Inner projections for a two-electron quantum dot

Two electrons in ℝ² have H = ½(p₁² + p₂² + r₁² + r₂²) + V in oscillator units, with V = 2/r at distance r. In effective atomic units that is ω = 1/4. E is the third level with relative angular momentum 4 (a singlet) and an unexcited centre of mass.

Bounds are rounded outwards (lower ones down, upper ones up). Gaps come from the printed numbers.

Write the state as f(r) times the free r⁴ exp(−r²/4). On f, H = 6 + K + V, and means ⟨…⟩ have the weight r⁹ exp(−r²/2). Here Krᵏ = k rᵏ − k(k + 8) rᵏ⁻², so Kr = −9/r + r, Kr² = −20 + 2r², Kr³ = −33r + 3r³ and Kr⁴ = −48r² + 4r⁴. Its levels are 0, 2, 4, 6, 8, … ⟨Krᵏ⟩ = 0 and ⟨r⟩ = μ = (315/128)√(π/2) ≈ 3.084328 give ⟨r⁻¹⟩ = (1/9)μ, ⟨r²⟩ = 10, ⟨r³⟩ = 11μ, ⟨r⁴⟩ = 120, ⟨r⁵⟩ = 143μ, ⟨r⁶⟩ = 1680, ⟨r⁷⟩ = 2145μ, ⟨r⁸⟩ = 26880 and ⟨r⁹⟩ = 36465μ.

Schwarz's inequality gives V ≥ |g⟩⟨g|/⟨g²/V⟩ for any g. Choosing g = (K − ε)f makes this weaker repulsion solvable: it lifts as many of K's levels above ε as the quadratic form G = ⟨fg⟩ + ⟨g²/V⟩ has negative directions. Try f = 1 − (1/5)r² + (1/120)r⁴, with Kf = 4 − (4/5)r² + (1/30)r⁴ and 1/V = r/2:
⟨f²⟩ = ⟨1 − (2/5)r² + (17/300)r⁴ − (1/300)r⁶ + (1/14400)r⁸⟩ = 1 − 4 + 34/5 − 28/5 + 28/15 = 1/15
⟨rf²⟩ = ⟨r − (2/5)r³ + (17/300)r⁵ − (1/300)r⁷ + (1/14400)r⁹⟩ = μ − (22/5)μ + (2431/300)μ − (143/20)μ + (2431/960)μ = (137/1600)μ.
So G ≈ 0.13205(ε − 4)² − 0.066667(ε − 4), negative from 4.000 to 4.505. Hence E − 6 ≥ 4.504.

At ε = 4.614, one of three levels must be lifted:
f = 1 − 0.09236r + 0.02943r² − 0.1053r³ + 0.02141r⁴
g ≈ 0.83124/r − 5.2026 + 3.80869r − 1.10461r² + 0.169954r³ − 0.0131457r⁴ (used unrounded)
⟨fg⟩ ≈ −0.066147
⟨g²/V⟩ ≈ 0.066052.
G ≈ −0.000095 < 0, so E − 6 ≥ 4.614. Bazley's projection on 3, 4, 8, 16 and 32 of K's eigenfunctions gives 4.558, 4.600, 4.61471, 4.615480 and 4.6155240.

Building f from the first n of 1, r, r², …, with Rayleigh–Ritz in the same, encloses E − 6. Gaps are relative to V's shift of this level, about 0.616.
n | lower | upper | gap | time
6 | 4.61552570 | 4.61552642 | 0.00012% | 20 ms
8 | 4.61552635999 | 4.61552636008 | 1.5×10⁻⁸% | 30 ms
So 10.61552635999 ≤ E ≤ 10.61552636008.